A Peierls distortion of the Hubbard model on the stub chain at n = 1

Spin-½ electrons move on an infinite one-dimensional lattice with sites A, B, C, D, E and F in each cell. Each cell's bonds, with the far end's cell offset in brackets, are of two types:
  α (backbone): A–B, B–D, D–E, E–A(1), with t = 1
  β (stubs): A–C, D–F, with t = 1.5
Coordination numbers are 3 for A and D, 2 for B and E, and 1 for C and F.

  H = −Σ_bonds t T_ij + Σ_sites (U/2) q_i²,

with T_ij = Σ_σ (c†_iσ c_jσ + h.c.) and q_i = n_i − 1. Here U = 6. There is n = 1 electron per site, and e is the ground-state energy per site. A static distortion multiplies t by 1 + u on A–B and E–A(1), and by 1 − u on B–D and D–E, at an elastic cost Ku² per site, with |u| ≤ 1. For which K does the minimum of Φ = e(u) + Ku² provably lie at u ≠ 0, and where?

Bounds on e, Φ and |u| are rounded outwards (lower ones down, upper ones up), and the limits on K down. Gaps come from the printed numbers.

Lower bounds come from Anderson's argument. In a symmetry-averaged state equivalent terms have equal means, so one cell of H has the same mean as any cluster operator h with the same total coefficient for each type of term. That mean is at least the lowest level of h over all particle numbers, or the sum of these if several clusters share h. The equivalent sites are A ~ D, B ~ E and C ~ F. At u ≠ 0 only the symmetries that keep the distortion count, so some types split. The coefficients are optimized on the sites A0 B0 C0 D0 (I) and B0 D0 E0 F0 (II), and then on B0 D0 E0 F0 A1 B1 C1, there with T_ij and S_i·S_j allowed on further pairs (S_i the spin at i), in 1 s a point. Sites are named by position, so B1 is site B of cell 1. Upper bounds are from matrix-product states of bond dimension up to 56. The gap between the two is given relative to the energy 0.5644 that the undistorted trial state gains over uncorrelated sites, filled at random so as to minimize just the on-site terms. These have energy 0.

At u = 0, with sites numbered from 1 as listed, the coefficients on four sites round to
  h on I = −0.33 T_12 − 0.2 T_24 − 0.17 T_13 + 0.19 q_1² − 0.05 q_4² + 2.05 q_2² + 0.46 q_3².
  h on II = −3.47(T_12 + T_23)/2 − 2.83 T_24 + 5.86 q_2² + 3.95(q_1² + q_3²)/2 + 5.54 q_4².
With 0, 1, 2, … electrons the lowest levels are about 2.65, 0.52, −0.05, −0.322, −0.324, −0.322, −0.05, 0.52, 2.65 on I; 15.35, 6.33, 0.27, −1.84, −3.429, −1.84, 0.27, 6.33, 15.35 on II. The proved minima give e ≥ [−0.3238 − 3.4286]/6 = −0.6254.

At u = 0.5, the coefficients on four sites round to
  h on I = −3 T_12 − 0.35 T_24 − 1.5 T_13 + 3 q_1² + 6 q_2² + 3 q_3² − 0.02 q_4².
  h on II = −0.65(T_12 + T_23)/2 − 1.5 T_24 + 3.02 q_2² + 3 q_4².
The levels are about 11.98, 3.98, −1.11, −3.423, −3.426, −3.423, −1.11, 3.98, 11.98 on I; 6.02, 1.49, −1.310, −1.318, −1.318, −1.318, −1.310, 1.49, 6.02 on II. The proved minima give e ≥ [−3.4262 − 1.3177]/6 ≥ −0.7907. A separate certificate, not shown, has less rounded coefficients, and its own minima over all particle numbers give −0.7906.

The table's other lower bounds, including all those on 7 sites, come from separate certificates that are not shown. Unless stated otherwise, what follows uses the better lower bound in each row.
u | lower bound, 4 sites | lower bound, 7 sites | upper bound | gap
0 | −0.6254 | −0.5676 | −0.5644 | 0.57%
0.1 | −0.6692 | −0.5704 | – | –
0.2 | −0.6902 | −0.5785 | −0.5757 | 0.50%
0.3 | −0.7181 | −0.5917 | −0.5892 | 0.44%
0.4 | −0.7518 | −0.6093 | −0.6071 | 0.39%
0.5 | −0.7906 | −0.6309 | −0.6290 | 0.34%
0.6 | −0.8337 | −0.6558 | −0.6543 | 0.27%
0.8 | −0.9305 | −0.7141 | −0.7135 | 0.11%
1 | −1.0386 | −0.7822 | – | –

The lattice distorts if some trial state has Φ below the lower bound at u = 0:
  u = 0.2: (−0.5676 + 0.5757)/0.2² proves it for K < 0.202
  u = 0.3: (−0.5676 + 0.5892)/0.3² proves it for K < 0.240
  u = 0.4: (−0.5676 + 0.6071)/0.4² proves it for K < 0.246
  u = 0.5: (−0.5676 + 0.6290)/0.5² proves it for K < 0.245
  u = 0.6: (−0.5676 + 0.6543)/0.6² proves it for K < 0.240
  u = 0.8: (−0.5676 + 0.7135)/0.8² proves it for K < 0.227
So u ≠ 0 for every K < 0.246. The bound from four sites would reach K < 0.137. If the trial energy at u = 0 were exact, the limit would be 0.282.

A symmetry reverses u, and e is concave in u since H is linear in it. So between grid points e lies above the chords of the lower bounds. At K = 0.2 the best trial state has Φ ≤ −0.7135 + 0.2 × 0.8² ≤ −0.5855.
range of u | slope of the chord | Φ is at least | verdict
0 to 0.1 | −0.028 | −0.5686 | excluded
0.1 to 0.2 | −0.081 | −0.5705 | excluded
0.2 to 0.3 | −0.132 | −0.5737 | excluded
0.3 to 0.4 | −0.176 | −0.5773 | excluded
0.4 to 0.5 | −0.216 | −0.5809 | excluded
0.5 to 0.6 | −0.249 | −0.5838 | excluded
0.6 to 0.8 | −0.2915 | −0.5872 | possible
0.8 to 1 | −0.3405 | −0.5867 | possible
Solving for the crossings, and rounding outwards, leaves 0.63 ≤ |u| ≤ 0.93.

At K = 0.14, u = 0.8 gives Φ ≤ −0.6239, which leaves 0.79 ≤ |u| ≤ 1. At K = 0.4, u = 0 gives Φ ≤ −0.5644, which leaves |u| ≤ 0.18. At K = 1, u = 0 gives Φ ≤ −0.5644, which leaves |u| ≤ 0.08.